Single positivity conditions for spinless fermions on a graph of seven sites and nine bonds

The c are fermion operators, and n = c†c. There are N particles. Enclose the lowest eigenvalue E₀ of
  (a) H = 3n₁n₂ + 3n₁n₃ + 4n₂n₄ + 4n₃n₄ + 4n₄n₅ + 4n₄n₆ + 4n₅n₆ + 4n₅n₇ + 4n₆n₇ − (c†₁c₂ + c†₁c₃ + c†₂c₄ + c†₃c₄ + c†₄c₅ + c†₄c₆ + c†₅c₆ − c†₅c₇ − c†₆c₇ + h.c.); N = 2
  (b) H = 8n₁n₂ + 8n₁n₃ + 8n₂n₄ + 8n₃n₄ + 4n₄n₅ + 4n₄n₆ + 8n₅n₆ + 4n₅n₇ + 4n₆n₇ − (c†₁c₂ + c†₁c₃ + c†₂c₄ + c†₃c₄ + c†₄c₅ + c†₄c₆ + c†₅c₆ − c†₅c₇ − c†₆c₇ + h.c.); N = 2

Bounds are rounded outwards (lower ones down, upper ones up). Percentages come from the rounded numbers as printed.

(a) H is unchanged by complex conjugation and the site permutations (2 3) and (5 6). Average the ground state over the group that these generate, and write ≃ between operators that then have equal means. Then H ≃ −4c†₁c₂ − 4c†₂c₄ − 4c†₄c₅ − 2c†₅c₆ + 4c†₅c₇ + 6n₁n₂ + 8n₂n₄ + 8n₄n₅ + 4n₅n₆ + 8n₅n₇. The aim is to write this as a constant plus positive multiples of operators P with ⟨P⟩ ≥ 0. Below, |A|² is A†A. The standard conditions D, Q and G are A†A for A made of cc, c†c† and c†c, while T1 and T2 are A†A + AA† for ccc and c†cc.

With inequalities on single sites and bonds, the operators are
  P₁ = 2 − Σn ≃ 2 − n₁ − 2n₂ − n₄ − 2n₅ − n₇ (mean 0)
  P₂ = n₁n₂ (D)
  P₃ = |n₁(1 − n₂) − c†₁c₂|² = n₁ + n₂ − 2n₁n₂ − (c†₁c₂ + h.c.) ≃ n₁ + n₂ − 2c†₁c₂ − 2n₁n₂
  P₄ = |2n₁(1 − n₂) − c†₁c₂|² = 4n₁ + n₂ − 5n₁n₂ − (2c†₁c₂ + h.c.) ≃ 4n₁ + n₂ − 4c†₁c₂ − 5n₁n₂
  P₅ = n₂n₄ (D)
  P₆ = |2n₂(1 − n₄) − c†₂c₄|² = 4n₂ + n₄ − 5n₂n₄ − (2c†₂c₄ + h.c.) ≃ 4n₂ + n₄ − 4c†₂c₄ − 5n₂n₄
  P₇ = n₄n₅ (D)
  P₈ = (1 − n₄)(1 − n₅) = 1 − n₄ − n₅ + n₄n₅ (Q)
  P₉ = |n₄(1 − n₅) − c†₄c₅|² = n₄ + n₅ − 2n₄n₅ − (c†₄c₅ + h.c.) ≃ n₄ + n₅ − 2c†₄c₅ − 2n₄n₅
  P₁₀ = |n₄(1 − n₅) − 2c†₄c₅|² = n₄ + 4n₅ − 5n₄n₅ − (2c†₄c₅ + h.c.) ≃ n₄ + 4n₅ − 4c†₄c₅ − 5n₄n₅
  P₁₁ = n₅n₆ (D)
  P₁₂ = |n₅(1 − n₆) − c†₅c₆|² = n₅ + n₆ − 2n₅n₆ − (c†₅c₆ + h.c.) ≃ 2n₅ − 2c†₅c₆ − 2n₅n₆
  P₁₃ = n₅n₇ (D)
  P₁₄ = |n₅(1 − n₇) + c†₅c₇|² = n₅ + n₇ − 2n₅n₇ + (c†₅c₇ + h.c.) ≃ n₅ + n₇ + 2c†₅c₇ − 2n₅n₇
  P₁₅ = |n₅(1 − n₇) + 2c†₅c₇|² = n₅ + 4n₇ − 5n₅n₇ + (2c†₅c₇ + h.c.) ≃ n₅ + 4n₇ + 4c†₅c₇ − 5n₅n₇
Then 15H ≃ 42P₁ + 156P₂ + 18P₃ + 6P₄ + 195P₅ + 15P₆ + 179P₇ + 2P₈ + 28P₉ + P₁₀ + 90P₁₁ + 15P₁₂ + 186P₁₃ + 18P₁₄ + 6P₁₅ − 86, so E₀ ≥ −86/15 ≥ −5.7334.

Allowing triangles too, the new operators are
  P₁₆ = |n₂(1 − n₄) − c†₂c₄|² = n₂ + n₄ − 2n₂n₄ − (c†₂c₄ + h.c.) ≃ n₂ + n₄ − 2c†₂c₄ − 2n₂n₄
  P₁₇ = |c†₄ + c†₅ + c†₆|² = 3 − n₄ − n₅ − n₆ − (c†₄c₅ + c†₄c₆ + c†₅c₆ + h.c.) ≃ 3 − n₄ − 2n₅ − 4c†₄c₅ − 2c†₅c₆
  P₁₈ = |2c₄ − c₅ − 2c₆|² = 4n₄ + n₅ + 4n₆ − (2c†₄c₅ + 4c†₄c₆ − 2c†₅c₆ + h.c.) ≃ 4n₄ + 5n₅ − 12c†₄c₅ + 4c†₅c₆
  P₁₉ = n₄n₅n₆ + (1 − n₄)(1 − n₅)(1 − n₆) = 1 − n₄ − n₅ − n₆ + n₄n₅ + n₄n₆ + n₅n₆ ≃ 1 − n₄ − 2n₅ + 2n₄n₅ + n₅n₆ (T1)
Then 7H ≃ 14P₁ + 70P₂ + 14P₃ + 84P₅ + 42P₇ + 41P₁₁ + 10P₁₂ + 84P₁₃ + 14P₁₄ + 14P₁₆ + P₁₇ + 2P₁₈ + 7P₁₉ − 38, so E₀ ≥ −38/7 ≥ −5.4286.

For an upper bound, fill the orthogonal orbitals (−3, −2, −2, 1, 3, 3, −3) and (3, 2, 2, 2, 2, 2, −1). Then γᵢⱼ = ⟨c†ᵢcⱼ⟩ is the sum of vᵢvⱼ/|v|² over the orbitals v, so γ₁₁ = 1/2, γ₂₂ = γ₃₃ = 2/9, γ₄₄ = 7/45, γ₅₅ = γ₆₆ = γ₁₂ = γ₁₃ = γ₅₆ = 1/3, γ₇₇ = 7/30, γ₂₄ = γ₃₄ = 4/45, γ₄₅ = γ₄₆ = 1/5, γ₅₇ = γ₆₇ = −4/15. By Wick's theorem, ⟨nᵢnⱼ⟩ = γᵢᵢγⱼⱼ − γᵢⱼ², so ⟨n₁n₂⟩ = ⟨n₁n₃⟩ = ⟨n₅n₆⟩ = 0, ⟨n₂n₄⟩ = ⟨n₃n₄⟩ = 2/75, ⟨n₄n₅⟩ = ⟨n₄n₆⟩ = 8/675, ⟨n₅n₇⟩ = ⟨n₆n₇⟩ = 1/150. This gives −6·(1/3) − 4·(4/45) − 4·(1/5) + 4·(−4/15) = −38/9 from the hopping and 8·(2/75) + 8·(8/675) + 8·(1/150) = 244/675 from the interaction. So ⟨H⟩ = −2606/675 ≤ −3.8607.

Hence −5.4286 ≤ E₀ ≤ −3.8607, a gap of 37% of the energy that the trial state gains by hopping (4.222). Numerically (uncertified) E₀ ≈ −4.0327, so the lower bound has 89% of the slack.

(b) Average as before. Then H ≃ −4c†₁c₂ − 4c†₂c₄ − 4c†₄c₅ − 2c†₅c₆ + 4c†₅c₇ + 16n₁n₂ + 16n₂n₄ + 8n₄n₅ + 8n₅n₆ + 8n₅n₇.

With inequalities on single sites and bonds, the operators are
  P₁ = 2 − Σn ≃ 2 − n₁ − 2n₂ − n₄ − 2n₅ − n₇ (mean 0)
  P₂ = n₁n₂ (D)
  P₃ = |n₁(1 − n₂) − c†₁c₂|² = n₁ + n₂ − 2n₁n₂ − (c†₁c₂ + h.c.) ≃ n₁ + n₂ − 2c†₁c₂ − 2n₁n₂
  P₄ = |2n₁(1 − n₂) − c†₁c₂|² = 4n₁ + n₂ − 5n₁n₂ − (2c†₁c₂ + h.c.) ≃ 4n₁ + n₂ − 4c†₁c₂ − 5n₁n₂
  P₅ = n₂n₄ (D)
  P₆ = |2n₂(1 − n₄) − c†₂c₄|² = 4n₂ + n₄ − 5n₂n₄ − (2c†₂c₄ + h.c.) ≃ 4n₂ + n₄ − 4c†₂c₄ − 5n₂n₄
  P₇ = n₄n₅ (D)
  P₈ = (1 − n₄)(1 − n₅) = 1 − n₄ − n₅ + n₄n₅ (Q)
  P₉ = |n₄(1 − n₅) − c†₄c₅|² = n₄ + n₅ − 2n₄n₅ − (c†₄c₅ + h.c.) ≃ n₄ + n₅ − 2c†₄c₅ − 2n₄n₅
  P₁₀ = |n₄(1 − n₅) − 2c†₄c₅|² = n₄ + 4n₅ − 5n₄n₅ − (2c†₄c₅ + h.c.) ≃ n₄ + 4n₅ − 4c†₄c₅ − 5n₄n₅
  P₁₁ = n₅n₆ (D)
  P₁₂ = |n₅(1 − n₆) − c†₅c₆|² = n₅ + n₆ − 2n₅n₆ − (c†₅c₆ + h.c.) ≃ 2n₅ − 2c†₅c₆ − 2n₅n₆
  P₁₃ = n₅n₇ (D)
  P₁₄ = |n₅(1 − n₇) + c†₅c₇|² = n₅ + n₇ − 2n₅n₇ + (c†₅c₇ + h.c.) ≃ n₅ + n₇ + 2c†₅c₇ − 2n₅n₇
  P₁₅ = |n₅(1 − n₇) + 2c†₅c₇|² = n₅ + 4n₇ − 5n₅n₇ + (2c†₅c₇ + h.c.) ≃ n₅ + 4n₇ + 4c†₅c₇ − 5n₅n₇
Then 15H ≃ 42P₁ + 306P₂ + 18P₃ + 6P₄ + 315P₅ + 15P₆ + 179P₇ + 2P₈ + 28P₉ + P₁₀ + 150P₁₁ + 15P₁₂ + 186P₁₃ + 18P₁₄ + 6P₁₅ − 86, so E₀ ≥ −86/15 ≥ −5.7334.

Allowing triangles too, the new operators are
  P₁₆ = |n₂(1 − n₄) − c†₂c₄|² = n₂ + n₄ − 2n₂n₄ − (c†₂c₄ + h.c.) ≃ n₂ + n₄ − 2c†₂c₄ − 2n₂n₄
  P₁₇ = |c†₄ + c†₅ + c†₆|² = 3 − n₄ − n₅ − n₆ − (c†₄c₅ + c†₄c₆ + c†₅c₆ + h.c.) ≃ 3 − n₄ − 2n₅ − 4c†₄c₅ − 2c†₅c₆
  P₁₈ = |2c₄ − c₅ − 2c₆|² = 4n₄ + n₅ + 4n₆ − (2c†₄c₅ + 4c†₄c₆ − 2c†₅c₆ + h.c.) ≃ 4n₄ + 5n₅ − 12c†₄c₅ + 4c†₅c₆
  P₁₉ = n₄n₅n₆ + (1 − n₄)(1 − n₅)(1 − n₆) = 1 − n₄ − n₅ − n₆ + n₄n₅ + n₄n₆ + n₅n₆ ≃ 1 − n₄ − 2n₅ + 2n₄n₅ + n₅n₆ (T1)
Then 7H ≃ 14P₁ + 140P₂ + 14P₃ + 140P₅ + 42P₇ + 69P₁₁ + 10P₁₂ + 84P₁₃ + 14P₁₄ + 14P₁₆ + P₁₇ + 2P₁₈ + 7P₁₉ − 38, so E₀ ≥ −38/7 ≥ −5.4286.

For an upper bound, fill the orthogonal orbitals (1, 1, 1, 1, 2, 2, −2) and (3, 2, 2, 1, −1, −1, 2). Then γ₁₁ = 7/16, γ₂₂ = γ₃₃ = 11/48, γ₄₄ = 5/48, γ₅₅ = γ₆₆ = γ₅₆ = 7/24, γ₇₇ = 5/12, γ₁₂ = γ₁₃ = 5/16, γ₂₄ = γ₃₄ = 7/48, γ₄₅ = γ₄₆ = 1/12, γ₅₇ = γ₆₇ = −1/3. By Wick's theorem, ⟨n₁n₂⟩ = ⟨n₁n₃⟩ = ⟨n₂n₄⟩ = ⟨n₃n₄⟩ = 1/384, ⟨n₄n₅⟩ = ⟨n₄n₆⟩ = 3/128, ⟨n₅n₆⟩ = 0, ⟨n₅n₇⟩ = ⟨n₆n₇⟩ = 1/96. This gives −4·(5/16) − 4·(7/48) − 4·(1/12) − 2·(7/24) + 4·(−1/3) = −49/12 from the hopping and 32·(1/384) + 8·(3/128) + 8·(1/96) = 17/48 from the interaction. So ⟨H⟩ = −179/48 ≤ −3.7291.

Hence −5.4286 ≤ E₀ ≤ −3.7291, a gap of 42% of the energy that the trial state gains by hopping (4.083). Numerically E₀ ≈ −3.9714, so the lower bound has 86% of the slack.